Stark shift of 1-methylpyrazole at 15 kV/cm

Treat 1-methylpyrazole (SMILES Cn1cccn1) as a rigid rotor with principal axes a, b and c, ignoring nuclear spin. Its calculated dipole (B3LYP/def2-SVPD) is 1.2 D along the a axis and 2.07 D along the b axis. With no angular momentum about the field, a state is a function of the field's direction n = (x, y, z) in the frame (a, b, c). In GHz, with its rounded rotational constants, a coupling of 0.5034 per D·kV/cm and L = −i n×∇ on the unit sphere,

H = 8.97 L_x² + 3.72 L_y² + 2.67 L_z² − 9.1x − 15.6y.

Bound its lowest eigenvalue E, and how well 15 kV/cm orients the dipole. All claims are about this model, not about experiment.

Bounds, including derived ones and any figure marked "at least", are rounded outwards (lower ones down, upper ones up), and the field term's minimum is rounded down. Gaps and percentages come from the printed bounds.

The field term alone gives E ≥ −18.0602. To use the kinetic energy, take Barta's bound E ≥ min Hψ/ψ with ψ = exp(k·n). The linear part of this local energy is (6.39k_x − 9.1)x + (11.64k_y − 15.6)y, when k_z = 0, and the rest is −8.97(n×k)_x² − 3.72(n×k)_y² − 2.67(n×k)_z². Cancelling the linear part, with k ≈ (1.42, 1.34, 0), proves E ≥ −23.7, worse than before. The better choice k = (0.6, 0.74, 0) has

Hψ/ψ ≈ −5.266x − 6.986y − 1.462x² + 2.371xy − 0.961y² − 6.251z².

Add 6.26(x² + y² + z² − 1), which is zero, and complete the squares:

4.798(x + 0.2471y − 0.5488)² + 5.006(y − 0.5679)² + 0.008828z² − 9.319.

Done in exact fractions, this gives E ≥ −9.32.

From above, k = (0.85, 1, 0) has |⟨n⟩| = coth 2|k| − 1/(2|k|) = 0.629583, with |k| = 1.31244, and energy (0.629583/1.31244)(3.195·0.85² + 5.82·1² − 9.1·0.85 − 15.6·1). Hence E ≤ −7.294.

For a convergent ladder, keep the spherical harmonics up to J, and within the rest replace the field term by its minimum, about −18.0602. That lowers H and leaves only shell J + 1 coupled; higher shells lie above 2.67(J + 2)(J + 3) − 18.0602. At J = 0 the coupled levels solve E = −9.1²/[3(−11.67 − E)] − 15.6²/[3(−6.42 − E)], the rest of shell 1 lies at −5.37, and the bound is the least of all these.

J | lower | Ritz (upper) | gap/|E| | time
0 | −16 | 0 | 216% | 4 ms
1 | −8.4 | −6.5 | 26% | 5 ms
2 | −7.411 | −7.353 | 0.78% | 6 ms
3 | −7.39131 | −7.39037 | 0.013% | 7 ms
4 | −7.3910892 | −7.3910810 | 0.00011% | 8 ms
5 | −7.3910879 | −7.3910877 | 2.7×10⁻⁶% | 10 ms

So the exponentials miss E by 26% from below and 1.3% from above, and the ladder passes them at J = 1 and J = 2. Second-order perturbation theory, −(9.1²/6.39 + 15.6²/11.64)/3 = −11.29, is too low by at least 3.8. Harmonic libration about the field, with quanta 9.820 and 16.61, gives half their sum less 18.0602, or −4.845, too high by at least 2.5. Taken alone, the dipole along a gives [−3.2135, −3.2134] and the dipole along b gives [−5.3526, −5.3525]; their sum is too low by at least 1.1.

E is concave in the field, and its slope against the relative field is −√(9.1² + 15.6²)⟨cos⟩, for the angle between dipole and field. At 14.85 and 15.15 kV/cm it is at least −7.27883 and −7.50372, against at most −7.39108 midway. So (−7.27883 + 7.39108)/0.01 ≤ √(9.1² + 15.6²)⟨cos⟩ ≤ (−7.39108 + 7.50372)/0.01, and for 1-methylpyrazole ⟨cos⟩ lies in [0.6215, 0.6237]. The last Ritz state has ⟨n⟩ = (0.411, 0.481, 0), uncertified, for a dipole along (0.504, 0.864, 0). The next eigenvalue of this H, 6.39 above E without a field, lies in [3.444481, 3.444483] by the last row's matrices, which is 10.8355 to 10.8356 above it.

Gaps and ratios use the printed bounds unless stated. Intermediate decimals and uncertified values are each rounded from full precision, but the libration estimate uses the printed ones. The comparisons with E use the table's best bounds, which are tighter than the worked exponentials'.